Anticommuting sets for the XY model on a triangle

Each site has a spin ½ with Pauli matrices X, Y, Z, and a string is a product of these. Enclose the lowest eigenvalue E₀ of
  (a) H = −2X₁X₂ − 2X₁X₃ − 2X₂X₃ − Y₁Y₂ − 4Y₁Y₃ − Y₂Y₃
  (b) H = −X₁X₂ − X₁X₃ − X₂X₃ − 3Y₁Y₂ − 3Y₁Y₃ − 3Y₂Y₃
  (c) H = −X₁X₂ − X₁X₃ − X₂X₃ − 2Y₁Y₂ − 2Y₁Y₃ − 2Y₂Y₃
  (d) H = −4X₁X₂ − 3X₁X₃ − 4X₂X₃ − 4Y₁Y₂ − Y₁Y₃ − 4Y₂Y₃

Bounds are rounded outwards (lower ones down, upper ones up). Percentages come from the rounded numbers as printed.

(a) Giving each term its own lowest eigenvalue, E₀ ≥ −12. These terms anticommute:
  X₁X₂ with Y₁Y₃, Y₂Y₃
  X₁X₃ with Y₁Y₂, Y₂Y₃
  X₂X₃ with Y₁Y₂, Y₁Y₃
A sum Σ aP of mutually anticommuting strings squares to Σ a², so it is at least −√(Σ a²). Splitting the terms into such groups,
  −2X₁X₂ − 4Y₁Y₃ ≥ −√(4 + 16) = −2√5
  −Y₁Y₂ − 2X₂X₃ ≥ −√(1 + 4) = −√5
  −2X₁X₃ − Y₂Y₃ ≥ −√(4 + 1) = −√5
and E₀ ≥ −4√5 ≥ −8.9443.

Putting a = ⟨P⟩ gives Σ⟨P⟩² ≤ 1 on any such set. These inequalities can be added with weights, even where the sets overlap. The weighted sets
  1 × {X₁X₃, Y₁Y₂}
  2 × {X₁X₂, Y₁Y₃}
  2 × {X₂X₃, Y₁Y₃}
  1 × {X₁X₃, Y₂Y₃}
add up to 2⟨X₁X₂⟩² + 2⟨X₁X₃⟩² + 2⟨X₂X₃⟩² + ⟨Y₁Y₂⟩² + 4⟨Y₁Y₃⟩² + ⟨Y₂Y₃⟩² ≤ 6. By Cauchy–Schwarz, with each squared coupling divided by its coefficient in that sum,
  ⟨H⟩² ≤ 6·(4/2 + 4/2 + 4/2 + 1 + 16/4 + 1) = 72,
so E₀ ≥ −6√2 ≥ −8.4853.

For an upper bound, take the state (unnormalized, with Z = 1 on ↑):
  7|↑↑↓⟩ + 5|↑↓↑⟩ − 4|↑↓↓⟩ + 7|↓↑↑⟩ − 3|↓↑↓⟩ − 4|↓↓↑⟩ on sites 1, 2 and 3, with ⟨X₁X₂⟩ = ⟨Y₁Y₂⟩ = ⟨X₂X₃⟩ = ⟨Y₂Y₃⟩ = 47/82, ⟨X₁X₃⟩ = ⟨Y₁Y₃⟩ = 65/82
This gives ⟨H⟩ = −2·(47/82) − 2·(65/82) − 2·(47/82) − 47/82 − 4·(65/82) − 47/82 = −336/41 ≤ −8.1951.

Hence −8.4853 ≤ E₀ ≤ −8.1951, a gap of 3.5% of the trial energy's depth below the spectrum's mean (at 0). Numerically (uncertified) E₀ ≈ −8.2110, so the lower bound has 95% of the slack.

(b) Term by term, E₀ ≥ −12. Grouping the terms,
  −X₁X₂ − 3Y₁Y₃ ≥ −√(1 + 9) = −√10
  −3Y₁Y₂ − X₂X₃ ≥ −√(9 + 1) = −√10
  −X₁X₃ − 3Y₂Y₃ ≥ −√(1 + 9) = −√10
and E₀ ≥ −3√10 ≥ −9.4869.

For an upper bound, take the state:
  2|↑↑↑⟩ − 3|↑↓↓⟩ − 3|↓↑↓⟩ − 3|↓↓↑⟩ on sites 1, 2 and 3, with ⟨X₁X₂⟩ = ⟨X₁X₃⟩ = ⟨X₂X₃⟩ = 6/31, ⟨Y₁Y₂⟩ = ⟨Y₁Y₃⟩ = ⟨Y₂Y₃⟩ = 30/31
This gives ⟨H⟩ = −6/31 − 6/31 − 6/31 − 3·(30/31) − 3·(30/31) − 3·(30/31) = −288/31 ≤ −9.2903.

Hence −9.4869 ≤ E₀ ≤ −9.2903, a gap of 2.1% of the trial energy's depth below the spectrum's mean (at 0). Numerically E₀ ≈ −9.2915, so the lower bound has over 99% of the slack.

(c) Term by term, E₀ ≥ −9. Grouping the terms,
  −X₁X₂ − 2Y₁Y₃ ≥ −√(1 + 4) = −√5
  −2Y₁Y₂ − X₂X₃ ≥ −√(4 + 1) = −√5
  −X₁X₃ − 2Y₂Y₃ ≥ −√(1 + 4) = −√5
and E₀ ≥ −3√5 ≥ −6.7083.

For an upper bound, take the state:
  |↑↑↑⟩ − 2|↑↓↓⟩ − 2|↓↑↓⟩ − 2|↓↓↑⟩ on sites 1, 2 and 3, with ⟨X₁X₂⟩ = ⟨X₁X₃⟩ = ⟨X₂X₃⟩ = 4/13, ⟨Y₁Y₂⟩ = ⟨Y₁Y₃⟩ = ⟨Y₂Y₃⟩ = 12/13
This gives ⟨H⟩ = −4/13 − 4/13 − 4/13 − 2·(12/13) − 2·(12/13) − 2·(12/13) = −84/13 ≤ −6.4615.

Hence −6.7083 ≤ E₀ ≤ −6.4615, a gap of 3.8% of the trial energy's depth below the spectrum's mean (at 0). Numerically E₀ ≈ −6.4641, so the lower bound has 99% of the slack.

(d) Term by term, E₀ ≥ −20. Grouping the terms,
  −4X₁X₂ − Y₁Y₃ ≥ −√(16 + 1) = −√17
  −4Y₁Y₂ − 4X₂X₃ ≥ −√(16 + 16) = −4√2
  −3X₁X₃ − 4Y₂Y₃ ≥ −√(9 + 16) = −5
and E₀ ≥ −5 − 4√2 − √17 ≥ −14.7800.

The weighted sets
  2 × {X₁X₃, Y₁Y₂}
  3 × {X₂X₃, Y₁Y₂}
  1 × {X₂X₃, Y₁Y₃}
  4 × {X₁X₂, Y₂Y₃}
  1 × {X₁X₃, Y₂Y₃}
add up to 4⟨X₁X₂⟩² + 3⟨X₁X₃⟩² + 4⟨X₂X₃⟩² + 5⟨Y₁Y₂⟩² + ⟨Y₁Y₃⟩² + 5⟨Y₂Y₃⟩² ≤ 11. By Cauchy–Schwarz,
  ⟨H⟩² ≤ 11·(16/4 + 9/3 + 16/4 + 16/5 + 1 + 16/5) = 1012/5,
so E₀ ≥ −14.2268.

For an upper bound, take the state:
  4|↑↑↓⟩ + 5|↑↓↑⟩ + 4|↓↑↑⟩ + |↓↓↓⟩ on sites 1, 2 and 3, with ⟨X₁X₂⟩ = ⟨X₂X₃⟩ = 24/29, ⟨X₁X₃⟩ = 21/29, ⟨Y₁Y₂⟩ = ⟨Y₂Y₃⟩ = 16/29, ⟨Y₁Y₃⟩ = 11/29
This gives ⟨H⟩ = −4·(24/29) − 3·(21/29) − 4·(24/29) − 4·(16/29) − 11/29 − 4·(16/29) = −394/29 ≤ −13.5862.

Hence −14.2268 ≤ E₀ ≤ −13.5862, a gap of 4.7% of the trial energy's depth below the spectrum's mean (at 0). Numerically E₀ ≈ −13.6114, so the lower bound has 96% of the slack.